Two-dimensional H in a cavity of radius 1.5 and in an electric field of 10: a lower bound from the local energy, built term by term

An electron moves in the xz plane at distance r from a nucleus of charge 1 fixed at the origin. An electric field of 10 is parallel to z. A hard wall confines it to r ≤ 1.5. E is the ground-state energy. In atomic units
  H = −∇²/2 + V, with V = 10z − 1/r.
A large variational calculation gives E ≈ −6.07027 (computed). The task is to prove a lower bound without a basis set.

The configurations are |z| ≤ r with r ≤ 1.5. The lowest state is unique and has no nodes, so it is a function of r and z. With Δ = ∇²,
  |∇r|² = 1, |∇z|² = 1, ∇r·∇z = z/r, Δr = 1/r, Δz = 0.

The local energy of φ = exp(−S) is
  W = Hφ/φ = V + ΔS/2 − |∇S|²/2.
For any state ψ of this form, integration by parts gives ⟨ψ|H − W|ψ⟩ = ∫|∇ψ − ψ∇φ/φ|²/2 ≥ 0, so E ≥ inf W (Barta's inequality). Here S must be finite inside the region. It may have cusps, but no kink across a line, which would add a delta function to W. W is concave in the coefficients of S, so optimizing them is a convex problem with one constraint for each configuration, and only a few constraints are active. Adding a multiple of f to S changes W at the rate Δf/2 − ∇S·∇f. It can raise the best bound by at most its coefficient times the sum of these rates, weighted by the active constraints' Lagrange multipliers. Limits are for ε → 0⁺. Where W diverges, the constraint is that its leading coefficient is not negative, and the rates are those of that coefficient. The rates use the printed coefficients. Multipliers and optimized values are only computed. The multipliers add up to 1, apart from those where W diverges, and negligible ones are left out. “Proved” means that W ≥ the bound, with its denominators cleared, was verified rigorously for all configurations by Bernstein subdivision. Proved bounds are rounded down, and the gaps and their percentages come from the bounds and E as printed.

Start with S = αr + βz + γ ln(1.5 − r), for which
  W = (α − 2)/(2r) − β²/2 + 10z − γ/(2r(1.5 − r)) − γ/(2(1.5 − r)²) − (α − γ/(1.5 − r))²/2 − βz(α − γ/(1.5 − r))/r.
With γ = −0.7, β = 2.3 and α = 1.6, E ≥ −8.8 is proved, which leaves a gap of 2.7 to the computed E.
At the optimum, the active constraints are:
  (1) r = 1.13, z = −1.13 (along −z): multiplier 0.84
  (2) r = 0.04, z = 0.04 (along +z): multiplier 0.12
  (3) r = 1.41, z = 1.41 (along +z): multiplier 0.04
Constraint (1) lies on z = −r, where
  W = (α − 2)/(2r) − 10r − γ/(r(3 − 2r)) − 2γ/(3 − 2r)² − (α − β − 2γ/(3 − 2r))²/2.

Each new term comes from a scan of simple ones, with constants sized from the variational wave function. Every candidate in turn is added, with all the coefficients roughly optimized, and one is picked by how much of the gap it closes, with a penalty for a long Δf. The other candidates shown are sampled afterwards, favouring those that gain, but leaving out any that beat it or nearly tie. Pairs of the candidates shown are tried too, though some may be skipped. A pair is kept only if it looks clearly better than those tried that include the term picked and have no tiny coefficient. The search also tries dropping a term that it added earlier, or changing any constant in it. These tries are reported only when they are adopted.

Round 1. About 40 candidates are tried for a term δf, including these:
  f = z²/(3 + r), Δf = 2/(3 + r) − 5z²/(r(3 + r)²) + 2z²/(3 + r)³.
  f = ln(0.5 + r² − z²), Δf = 2/(0.5 + r² − z²) − 4r²/(0.5 + r² − z²)² + 4z²/(0.5 + r² − z²)².
  f = z³/r², Δf = 6z/r² − 8z³/r⁴.
  f = rz², Δf = 2r + 5z²/r.
  f = r², Δf = 4.
  f = z/(0.3 + r)², Δf = 6z/(0.3 + r)⁴ − 6z/(r(0.3 + r)³).
  f = z²/(3 + r²), Δf = 2/(3 + r²) − 12z²/(3 + r²)² + 8r²z²/(3 + r²)³.
With all the coefficients optimized again:
  f | rates at (1), (2), (3) | weighted sum | best δ | bound
  z²/(3 + r) | −0.47, 0.20, −6.2 | −0.62 | −1.6 | −8.08
  ln(0.5 + r² − z²) | 2, 2, 2 | 2 | 0.090 | −8.55
  z³/r² | 2.1, −29, −12 | −2.2 | no gain (meaning under about 1% of what is left to gain)
  rz² | −0.61, 0.12, −65 | −3.1 | −0.13 | −8.50
  r² | −0.69, 1.6, −31 | −1.6 | −0.31 | −8.48
  z/(0.3 + r)² | −0.12, −96, 2.5 | −12 | −0.016 | −8.59
  z²/(3 + r²) | −0.54, 0.22, −4.1 | −0.59 | −1.7 | −8.02
Keep z²/(3 + r²), so that S = αr + βz + γ ln(1.5 − r) + δz²/(3 + r²).
With δ = −1.7, γ = −0.85, β = 2 and α = 1.44, E ≥ −8.04 is proved, which leaves a gap of 2.0.
At the optimum, the active constraints are:
  (1) r = 1.12, z = −0.91 (at 144° to +z): multiplier 0.951
  (2) r = 0.015, z = 0.015 (along +z): multiplier 0.04
  (3) r = 1.44, z = 1.24 (at 31° to +z): multiplier 0.009
Constraint (2) lies on z = r, where
  W = (α − 2)/(2r) + 10r + δ/(3 + r²) − 6δr²/(3 + r²)² + 4δr⁴/(3 + r²)³ − γ/(r(3 − 2r)) − 2γ/(3 − 2r)² − (α + β + 2δr/(3 + r²) − 2δr³/(3 + r²)² − 2γ/(3 − 2r))²/2.

Round 2. About 35 candidates are tried for a term ηf, including these:
  f = ln(0.5 + r² − z²).
  f = z/(0.3 + r), Δf = 2z/(0.3 + r)³ − 3z/(r(0.3 + r)²).
  f = z/(1 + r)², Δf = 6z/(1 + r)⁴ − 6z/(r(1 + r)³).
  f = 1/(0.5 + r − z), Δf = −1/(r(0.5 + r − z)²) + 4/(0.5 + r − z)³ − 4z/(r(0.5 + r − z)³).
  f = r².
With all the coefficients optimized again:
  f | rates at (1), (2), (3) | weighted sum | best η | bound
  ln(0.5 + r² − z²) | −3.1, 2, −11 | −3.0 | −0.23 | −7.66
  z/(0.3 + r) | −0.17, −27, −1.8 | −1.3 | −0.43 | −7.92
  z/(1 + r)² | −0.10, −6.6, 0.32 | −0.36 | −1.9 | −7.90
  1/(0.5 + r − z) | 0.47, −130, 4.3 | −4.7 | −0.19 | −7.62
  r² | −1.7, 1.9, −47 | −2.0 | −0.22 | −7.81
Keep 1/(0.5 + r − z), so that S = αr + βz + γ ln(1.5 − r) + δz²/(3 + r²) + η/(0.5 + r − z).
With η = −0.2, δ = −3, γ = −0.98, β = 1.2 and α = 0.63, E ≥ −7.66 is proved, which leaves a gap of 1.6.
At the optimum, the active constraints are:
  (1) r = 1.02, z = −0.94 (at 157° to +z): multiplier 0.99
  (2) r = 0.02, z = −0.02 (along −z): multiplier 0.006
  (3) r = 1.47, z = 0.6 (at 66° to +z): multiplier 0.004

Round 3. About 35 candidates are tried for a term ζf, including these:
  f = 1/(5 + r − z), Δf = −1/(r(5 + r − z)²) + 4/(5 + r − z)³ − 4z/(r(5 + r − z)³).
  f = r³z, Δf = 15rz.
  f = z²/(1 + r)², Δf = 2/(1 + r)² − 10z²/(r(1 + r)³) + 6z²/(1 + r)⁴.
  f = ln(0.5 + r² − z²).
  f = rz².
One more from the sample is left out, because its weighted sum of rates is unreliable.
With all the coefficients optimized again:
  f | rates at (1), (2), (3) | weighted sum | best ζ | bound
  1/(5 + r − z) | 0.020, −0.84, 0.56 | 0.017 | 50 | −7.33
  r³z | −5.0, −0.0030, −170 | −5.6 | −0.21 | −6.40
  z²/(1 + r)² | −0.085, 0.81, −1.0 | −0.083 | −1.8 | −7.57
  ln(0.5 + r² − z²) | −0.63, 2, −36 | −0.76 | −0.088 | −7.58
  rz² | 2.1, 0.068, −35 | 1.9 | 0.45 | −7.14
Keep r³z, so that S = αr + βz + γ ln(1.5 − r) + δz²/(3 + r²) + η/(0.5 + r − z) + ζr³z.
With ζ = −0.21, η = −0.4, δ = −0.4, γ = −0.98, β = 2.84 and α = 0.47, E ≥ −6.42 is proved, which leaves a gap of 0.35.
At the optimum, the active constraints are:
  (1) r = 0.96, z = −0.91 (at 161° to +z): multiplier 0.63
  (2) r = 0.12, z = −0.01 (at 95° to +z): multiplier 0.25
  (3) r = 1.34, z = −1.03 (at 140° to +z): multiplier 0.12

Round 4. About 30 candidates are tried for a term κf, including these:
  f = z/(0.3 + r²), Δf = 8r²z/(0.3 + r²)³ − 8z/(0.3 + r²)².
  f = z²/(0.3 + r), Δf = 2/(0.3 + r) − 5z²/(r(0.3 + r)²) + 2z²/(0.3 + r)³.
  f = ln(0.3 + r + z), Δf = 1/(r(0.3 + r + z)) − 2/(0.3 + r + z)² − 2z/(r(0.3 + r + z)²).
  f = rz².
  f = ln(0.1 + r + z), Δf = 1/(r(0.1 + r + z)) − 2/(0.1 + r + z)² − 2z/(r(0.1 + r + z)²).
With all the coefficients optimized again:
  f | rates at (1), (2), (3) | weighted sum | best κ | bound
  z/(0.3 + r²) | 0.25, −4.9, −1.9 | −1.3 | −0.15 | −6.30
  z²/(0.3 + r) | −0.00038, 2.5, −2.0 | 0.38 | 0.15 | −6.37
  ln(0.3 + r + z) | 0.22, −4.3, −3.9 | −1.4 | −0.050 | −6.36
  rz² | 2.9, 0.13, −13 | 0.30 | 0.048 | −6.39
  ln(0.1 + r + z) | −0.82, −19, −6.3 | −6.0 | −0.0085 | −6.38
Keep z/(0.3 + r²), so that S = αr + βz + γ ln(1.5 − r) + δz²/(3 + r²) + η/(0.5 + r − z) + ζr³z + κz/(0.3 + r²).
With κ = −0.15, ζ = −0.24, η = −0.25, δ = 0.4, γ = −0.95, β = 3.34 and α = 0.66, E ≥ −6.31 is proved, which leaves a gap of 0.24.

In all, S = 0.66r + 3.34z − 0.95 ln(1.5 − r) + 0.4z²/(3 + r²) − 0.25/(0.5 + r − z) − 0.24r³z − 0.15z/(0.3 + r²)
gives E ≥ −6.31. The gap is 8.8% of the first one. Optimized, all the terms give −6.30, and leaving out one that was added earlier would give:
  without z²/(3 + r²): −6.32
  without 1/(0.5 + r − z): −6.84
  without r³z: −7.62